17 particles with the screened vortex repulsion K₀(2r) in a periodic 2D cell

17 identical classical particles lie in a periodic cell of area 17, which is a rhombus with cos γ = 1/4. They and their images interact by v(r) = K₀(2r). Enclose e₀, the least value of the energy per particle e.

Bounds, including those on the frustration, are rounded outwards (lower ones down, upper ones up). Gaps come from the printed bounds.

The edges are 4.19, 4.19, and the wave exp(2πik·x) with indices (n₁ n₂) has k² = q/32.92, where q = 2n₁² + 2n₂² − n₁n₂. Take Ewald's split v = s + w with s = ∫ exp(−τr²) exp(−1/τ) dτ/(2τ) over τ > π, and let a hat denote the Fourier transform. Then e = b + ½ Σ s(r) + ½ Σ m ŵ(k). The first sum is over a particle's partners and images, averaged over particles, and the second over k ≠ 0, with m = |Σ exp(2πik·x)|²/289. The constant is b = [ŵ(0) − w(0)]/2 = 0.355735. Both sums are nonnegative, so e₀ ≥ 0.3557.

A Bravais lattice fits if its reciprocal basis has integer indices with determinant ±17. The best found are:
basis | q | first three r (partners) | ½ Σ s | ½ Σ m ŵ | e, at most
(3 −2) (4 3) | 32, 38 | 0.986 (2), 1.074 (2), 1.195 (2) | 0.00780 | 0.00840 | 0.37194
(1 4) (4 −1) | 30, 38 | 0.955 (2), 1.074 (2), 1.269 (2) | 0.00872 | 0.00943 | 0.37389
(3 −1) (2 5) | 23, 48 | 0.836 (2), 1.208 (2), 1.372 (2) | 0.0155 | 0.0171 | 0.3884
(2 3) (5 −1) | 20, 57 | 0.779 (2), 1.316 (2), 1.372 (2) | 0.02226 | 0.02468 | 0.4027
None of 304 numerical descents beats the first.

Following Delsarte and Yudin, move a function g(x) = Σ g_k cos(2πk·x)/17 from the first sum to the second. Both stay nonnegative if g lies below s summed over images and g_k ≥ −ŵ(k), and the bound rises by [g₀ − g(0)]/2. Linear programs find g, and Taylor bounds on boxes prove the inequality. Gaps are relative to the 0.0162 between b and the upper bound. Unused waves have g_k = 0, so their ½ Σ m ŵ is dropped, which is listed for the best trial on the same scale. The relaxed (dual) optimum can give an unused wave an impossible m ≤ −0.002, and the first with k² < 5.5 is named.
q up to | waves | lower bound | gap | dropped | violated | seconds
8 | 16 | 0.3569 | 93% | 52% | m(2 −1) = −0.42 | 0.09
20 | 36 | 0.3616 | 64% | 52% | m(3 −1) = −0.28 | 0.1
32 | 58 | 0.36432 | 47% | 20% | m(4 −2) = −0.074 | 0.3
72 | 122 | 0.37050 | 8.9% | under 0.1% | m(6 −1) = −0.044 | 0.3
108 | 180 | 0.37077 | 7.2% | under 0.1% | m(8 3) = −0.0053 | 0.9
162 | 268 | 0.37078 | 7.2% | under 0.1% | m(9 5) = −0.089 | 0.9
So 0.37078 ≤ e₀ ≤ 0.37194.

Some waves of the best certificate, with m averaged over those related by symmetry (uncertified; 0 means zero within the solvers' tolerance):
indices | number | q | k | ŵ | ŵ + g_k | m, relaxed | m, trial
(1 0) | 4 | 2 | 0.246 | 0.590 | 0.602 | 0 | 0
(1 1) | 2 | 3 | 0.302 | 0.452 | 0.461 | 0 | 0
(1 −1) | 2 | 5 | 0.390 | 0.284 | 0.287 | 0 | 0
(2 −2) | 2 | 20 | 0.779 | 0.0242 | 0.0163 | 0 | 0
(3 2) | 4 | 20 | 0.779 | 0.0242 | 0.0157 | 0 | 0
(3 −1) | 4 | 23 | 0.836 | 0.0161 | 0.00871 | 0 | 0
(3 3) | 2 | 27 | 0.906 | 0.00955 | 0.00260 | 0 | 0
(4 1) | 4 | 30 | 0.955 | 0.00653 | 0.00059 | 0 | 0
(3 −2) | 4 | 32 | 0.986 | 0.00509 | 0 | 0.020 | 0.50
(4 0) | 4 | 32 | 0.986 | 0.00509 | 0 | 0.24 | 0
(4 2) | 4 | 32 | 0.986 | 0.00509 | 0 | 0.035 | 0
(4 −1) | 4 | 38 | 1.074 | 0.00245 | 0 | 0.45 | 0
(4 3) | 4 | 38 | 1.074 | 0.00245 | 0 | 0.43 | 0.50
(3 −3) | 2 | 45 | 1.169 | 0.00108 | 0 | 0.091 | 0
(5 1) | 4 | 47 | 1.195 | 0.000854 | 0 | 0.093 | 0.50
(4 −2) | 4 | 48 | 1.208 | 0.000761 | 0 | 0.072 | 0
(4 4) | 2 | 48 | 1.208 | 0.000761 | 0 | 0.11 | 0
(5 2) | 4 | 48 | 1.208 | 0.000761 | 0.00018 | 0 | 0
(5 0) | 4 | 50 | 1.232 | 0.000605 | 0 | 0.12 | 0
(5 3) | 4 | 53 | 1.269 | 0.000430 | 0.00065 | 0 | 0
(7 1) | 4 | 93 | 1.681 | 5.53×10⁻⁶ | 0.00047 | 0 | 0.50
Over all waves, and from unrounded values, the trial's ½ Σ (ŵ + g_k) m is 41% of the gap, with 41% from (7 1), and its pairs' s − g is the rest.

The infinite triangular crystal has e = 0.369938. This cell provably frustrates it, by between 0.00084 and 0.0021 per particle.